Rydberg blockade on a 17-site patch of the honeycomb lattice, at detuning Δ = 3

17 atoms sit on a triangular grid of spacing 1 (dots are empty):
   .   1   2
 3   4   .   5
   .   6   7
 8   9   .  10
   .  11  12
13  14   .  15
   .  16  17
A radius of 1.9 blockades 49 pairs. No such pair may be doubly excited. In units of half the Rabi frequency, H = −Σ σˣᵢ − Δk on the allowed configurations, where k counts excited atoms and Δ = 3. Bound the lowest energy E₀.

Bounds, including those on Hψ/ψ, ⟨k⟩ and the cliques' levels, are rounded outwards (lower ones down, upper ones up). Widths come from the printed bounds.

Keeping the blockade only inside the cliques {1,2,4}, {3,8}, {5,6,7,10}, {9}, {11,13,14,16}, {12,15,17} enlarges the space, which can only lower the energy. Each clique is then a superatom whose drive grows as √size, with lowest level −(3 + √(9 + 4×4))/2 = −4, −(3 + √(9 + 4×3))/2 > −3.792, −(3 + √(9 + 4×2))/2 > −3.562 and −(3 + √(9 + 4×1))/2 > −3.303, so E₀ ≥ −2×4 − 2×3.792 − 3.562 − 3.303 = −22.449.

Off-diagonal elements are ≤ 0, so E₀ ≥ min Hψ/ψ for any ψ > 0 (Barta). The N(k) configurations with k excitations leave at most F(k) atoms free to be excited. Take ψ = 1.32ᵏ. Then Hψ/ψ (last column) is lowest for an excited set that leaves the most free:
k | N | such a set | its free atoms | F | −k/1.32 − 3k − 1.32F ≥
0 | 1 | {} | {1…17} | 17 | −22.44
1 | 17 | {2} | {3,6,8…17} | 12 | −19.6
2 | 87 | {2,3} | {9…17} | 9 | −19.4
3 | 156 | {2,3,9} | {10,13,15,16,17} | 5 | −17.88
4 | 93 | {2,3,9,10} | {13,16,17} | 3 | −19
5 | 14 | {2,3,9,10,13} | {17} | 1 | −20.11
6 | 1 | {2,3,9,10,13,17} | {} | 0 | −22.55
So this ψ gives E₀ ≥ −22.55. From above, ψ = 7.5ᵏ weights the rows by N×56.25ᵏ, mostly k = 4 (2.30%), k = 5 (19.46%) and k = 6 (78.18%). The unrounded weights give ⟨k⟩ ≥ 5.757, so E₀ ≤ −(3 + 2/7.5)⟨k⟩ ≤ −18.80.

Now let ψ be any function of k. Barta gives E₀ ≥ −20.22 if every ratio r(k) = ψ(k+1)/ψ(k) has F(k)r(k) ≤ 20.22 − 3k − k/r(k−1). Rounding each down:
  r(0) = 20.22/17 → 1.189
  r(1) = (20.22 − 3 − 1/1.189)/12 → 1.364
  r(2) = (20.22 − 6 − 2/1.364)/9 → 1.417
  r(3) = (20.22 − 9 − 3/1.417)/5 → 1.82
  r(4) = (20.22 − 12 − 4/1.82)/3 → 2.007
  r(5) = (20.22 − 15 − 5/2.007)/1 → 2.728
and finally 20.22 − 18 − 6/2.728 ≈ 0.021 ≥ 0. This is a tridiagonal eigenproblem with squared off-diagonals (k+1)F(k) = 17, 24, 27, 20, 15, 6. Rayleigh's upper bound replaces F(k) by its mean (k+1)N(k+1)/N(k), giving 17, 2²×87/17 ≈ 20.5, 3²×156/87 ≈ 16.1, 4²×93/156 ≈ 9.54, 5²×14/93 ≈ 3.76, 6²×1/14 ≈ 2.57.

Or each excited atom brings its own factor:
atoms | neighbours | factor | true occupation ≈
2, 17 | 2: {1,4,5,7} | 2.14 | 0.91
3, 13 | 3: {1,4,6,8} | 2.14 | 0.91
1, 16 | 1: {2…6} | 0.81 | 0.001
5, 15 | 5: {1,2,6,7,10} | 0.81 | 0.001
8 | 8: {3,6,9,11,13} | 1.14 | <0.0001
4, 14 | 4: {1,2,3,6,7,9} | 0.81 | <0.0001
10 | 10: {5,6,7,11,12,15} | 2.14 | 0.91
7, 12 | 7: {2,4,5,6,9,10,12} | 0.81 | <0.0001
9 | 9: {4,6,7,8,11,12,14} | 2.14 | 0.92
6, 11 | 6: {1,3,4,5,7…11} | 0.17 | <0.0001
Of the 369 configurations, none is worse than the first of these three:
  {2,6,14,15} excited, none free: −12 − 1/2.14 − 1/0.17 − 2/0.81 ≥ −20.819
  {2,6,12,16} excited, none free: −12 − 1/2.14 − 1/0.17 − 2/0.81 ≥ −20.819
  {4,5,8,14,15} excited, none free: −15 − 4/0.81 − 1/1.14 ≥ −20.816
So E₀ ≥ −20.819, against −22.55 with one factor.

Barta's and Rayleigh's bounds, each optimized separately, with parameters counted after symmetry and widths relative to the 1.82564 that driving provably gains below −18:
  ψ(k), from the two tridiagonal eigenvalues (6 parameters): [−20.2103, −18.8155], 76%
  a factor per excited atom (10 parameters): [−20.8055, −19.8253], 54%
  × a function of k (15 parameters): [−19.9081, −19.8254], 4.5%
  × a factor per free atom (25 parameters, 0.2 s): [−19.8292, −19.8256], 0.20%
  × pair factors at distance 2 in the blockade graph (51 parameters, 0.2 s): [−19.82634, −19.82564], 0.038%
  eigenvector (all 369 configurations): [−19.82565, −19.82564]

Eigenvectors also give E₀ ≥ −18.4638 at Δ = 2.75 and −21.2048 at 3.25. By concavity in Δ, the ground state's ⟨k⟩ lies between 4(19.82564 − 18.4638) = 5.44736 and 4(21.2048 − 19.82564) = 5.51664. So a measurement finds the one maximum independent set with probability ≥ ⟨k⟩ − 5 ≥ 0.44736 (numerically 0.58).